Weighted cluster bounds for the spinless t–V model on the Lieb ladder at n = 1/2

Spinless fermions move on an infinite one-dimensional lattice with sites A, B, C, D and E in each cell. Each cell's bonds, with the far end's cell offset in brackets, are of two types:
  α: A–C, B–D, C–A(1), D–B(1)
  β: A–E, B–E
Coordination numbers are 3 for A and B, and 2 for C, D and E.

  H = Σ_bonds [−t T_ij + V q_i q_j],

with T_ij = c†_i c_j + h.c. and q_i = n_i − ½. Here t = 1 and V = 4. There are n = 1/2 fermions per site, or 5/2 per cell, and e is the ground-state energy per site. How well do clusters of 2 to 14 sites bound e from below?

Bounds are rounded outwards (lower ones down, upper ones up). Unless stated otherwise, gaps and percentages come from the printed numbers.

Single bonds. First write H as a sum of two-site operators h.
  α, 4 per cell (1 = A, 2 = C): h = −T_12 + 4 q_1 q_2. With N = 0 to 2 fermions the lowest levels are 1, −2 and 1.
  β, 2 per cell (1 = A, 2 = E): the same h as α.
The minima add, so e ≥ [4 × (−2) + 2 × (−2)]/5 = −2.4000.

Upper bounds come from trial states. Uncorrelated sites, filled at random, have energy 0. A Hartree–Fock state in a quadrupled cell (densities that differ by up to 0.87 on equivalent sites) gives e ≤ −1.15587. Matrix-product states of bond dimension 16 and 100 give e ≤ −1.05707 and −1.17767. Large domains of trial states with densities 2/5 and 3/5 give e ≤ −1.38939. A gap is the distance from a lower bound to −1.38939, relative to the energy 1.38939 gained over the uncorrelated sites.

Anderson's clusters. Averaging a ground state over the lattice's symmetries keeps its energy and gives equivalent terms equal means. The equivalent sites are A ~ B and C ~ D. So if a cluster operator h has the same total coefficient, for each type of term, as one cell of H, then 5e = ⟨h⟩, which is at least the lowest level λ of h over all sectors of particle number. Particle–hole symmetry makes a chemical potential unnecessary. A cluster's means refer to the lowest state of h, or to a mixture if there are several. The table gives the lower bound on e when each total is shared equally, and when the shares are optimized. Sites are named by position, so B1 is site B of cell 1.
row | sites | shape | bonds | largest sector | equal weights | optimized | gap | seconds
(a) | A0 C0 E0 | path | 1α 1β | 3 | −1.74892 | −1.74892 | 26% | <0.1
(b) | A0 B0 C0 E0 | path | 1α 2β | 6 | −2.02829 | −1.74892 | 26% | <0.1
(c) | C0 A1 C1 E1 | star | 2α 1β | 6 | −1.45831 | −1.45831 | 5.0% | <0.1
(d) | A0 B0 C0 D0 E0 | path | 2α 2β | 10 | −1.74305 | −1.74305 | 25% | <0.1
(e) | C0 A1 B1 C1 E1 | tree | 2α 2β | 10 | −1.55090 | −1.44153 | 3.8% | <0.1
(f) | C0 D0 A1 B1 C1 E1 | tree | 3α 2β | 20 | −1.52404 | −1.44153 | 3.8% | <0.1
(g) | A0 C0 A1 B1 C1 E1 | tree | 3α 2β | 20 | −1.62909 | −1.42981 | 2.9% | <0.1
(h) | C0 D0 A1 B1 C1 D1 E1 | tree | 4α 2β | 35 | −1.43856 | −1.43856 | 3.5% | <0.1
(i) | A0 C0 A1 B1 C1 E1 A2 | tree | 4α 2β | 35 | −1.55424 | −1.41664 | 2.0% | <0.1
(j) | A0 B0 C0 D0 E0 A1 B1 E1 | 8-ring | 4α 4β | 70 | −1.49813 | −1.49813 | 7.8% | <0.1
(k) | A0 C0 D0 A1 B1 C1 D1 E1 | tree | 5α 2β | 70 | −1.46880 | −1.41452 | 1.8% | 0.1
(l) | A0 B0 C0 D0 E0 A1 B1 C1 E1 | 8-ring, one dangling site | 5α 4β | 126 | −1.47787 | −1.41898 | 2.1% | 0.3
(m) | A0 B0 C0 D0 A1 B1 C1 D1 E1 | tree | 6α 2β | 126 | −1.49513 | −1.40681 | 1.3% | 0.2
(n) | A0 B0 C0 D0 E0 A1 B1 C1 D1 E1 | 8-ring, two dangling sites | 6α 4β | 252 | −1.45433 | −1.40674 | 1.2% | 0.3
(o) | C0 D0 A1 B1 C1 D1 E1 A2 B2 C2 D2 E2 | 8-ring, four dangling sites | 8α 4β | 924 | −1.41613 | −1.39494 | 0.40% | 0.6
(p) | A0 B0 C0 D0 E0 A1 B1 C1 D1 E1 A2 B2 C2 E2 | two 8-rings, one dangling site | 9α 6β | 3432 | −1.43589 | −1.39323 | 0.28% | 14
(q) | A0 B0 C0 D0 A1 B1 C1 D1 E1 A2 B2 C2 D2 E2 | 8-ring, six dangling sites | 10α 4β | 3432 | −1.44634 | −1.39177 | 0.17% | 4
With equal weights (b), (d), (e), (f), (g), (i), (j), (k), (l), (m), (n), (p) and (q) each lose to some smaller cluster. Optimized, (k) with 8 sites beats every equal-weight row. At equal size, optimized (k) beats (j), (m) beats (l) and (q) beats (p) despite having fewer bonds.

Number the sites as listed, from 1. Row (b) has bonds α 13, β 14 24. Its optimized weights round to
  h = −4 T_13 − 2 T_14 + 16 q_1 q_3 + 8 q_1 q_4.
With 0, 1, 2, … fermions the lowest levels are about 6.00, −8.745, −8.745, −8.745, 6.00. The proved minimum gives e ≥ −8.74457/5 ≥ −1.74892.

Row (e) has bonds α 12 24, β 25 35. Its optimized weights round to
  h = −4(T_12 + T_24)/2 − 1.54 T_25 − 0.46 T_35 + 16(q_1 q_2 + q_2 q_4)/2 + 8.16 q_2 q_5 − 0.16 q_3 q_5.
The levels are about 6.00, −7.207, −7.208, −7.208, −7.207, 6.00. The proved minimum gives e ≥ −7.20767/5 ≥ −1.44154. A separate certificate, not shown, has less rounded coefficients, and its own minimum over all particle numbers gives −1.44153.

Row (g) has bonds α 12 23 35, β 36 46. Its optimized weights round to
  h = −0.58 T_12 − 1.45 T_23 − 1.97 T_35 − 1.7 T_36 − 0.3 T_46 − 0.31 q_1 q_2 + 11.6 q_2 q_3 + 4.71 q_3 q_5 + 8.07 q_3 q_6 − 0.07 q_4 q_6.
The levels are about 6.00, −7.147, −7.149, −7.149, −7.149, −7.147, 6.00. The proved minimum gives e ≥ −7.14916/5 ≥ −1.42984. A separate certificate with less rounded coefficients gives −1.42981.

Row (m) has bonds α 13 24 35 46 57 68, β 59 69. In its certificate, h is the sum over rows of the coefficient times the average of the operators.
operators | equal share | mean at equal shares (uncertified) | optimized coefficient, rounded
T_ij on α bonds, total −4:
  T_13, T_24 | 1/3 | 0.79 | −0.88
  T_35, T_46 | 1/3 | 0.20 | −1.07
  T_57, T_68 | 1/3 | 0.45 | −2.05
q_i q_j on α bonds, total 16:
  q_1 q_3, q_2 q_4 | 1/3 | −0.24 | −0.35
  q_3 q_5, q_4 q_6 | 1/3 | −0.14 | 14.1
  q_5 q_7, q_6 q_8 | 1/3 | −0.21 | 2.25
The terms that leave no choice add −2(T_59 + T_69)/2 + 8(q_5 q_9 + q_6 q_9)/2.
The levels are about 6.00, −1.00, −7.034, −7.034, −7.034, −7.034, −7.034, −7.034, −1.00, 6.00. The proved minimum gives e ≥ −7.03442/5 ≥ −1.40689. A separate certificate with less rounded coefficients gives −1.40681. Equal weights let ⟨T_13⟩ exceed ⟨T_35⟩ by 0.59, and the optimum brings both to about 0.35.

Reweighting (m) gains 0.08832, or 84% of its gap at equal weights. By the unrounded bounds of separate runs, reweighting only q_i q_j gives 89% of that gain and only T_ij gives 65%.

The gap 0.01742 of (m) splits among the terms of H by the difference of their uncertified means:
term | coefficient per site | mean in the bound | in the best trial state | part of the gap
T_ij on α bonds | −0.8 | 0.3531 | 0.2989 | 0.0434
T_ij on β bonds | −0.4 | 0.3124 | 0.2986 | 0.0055
q_i q_j on α bonds | 3.2 | −0.2112 | −0.2148 | −0.0115
q_i q_j on β bonds | 1.6 | −0.2023 | −0.2148 | −0.0200

Result: −1.39177 ≤ e ≤ −1.38939, a gap of 0.17%. The lower bound comes from row (q), by a separate certificate that is not shown. The best single-domain mean-field energy found, −1.15587, is too high by 0.23352 to 0.23590.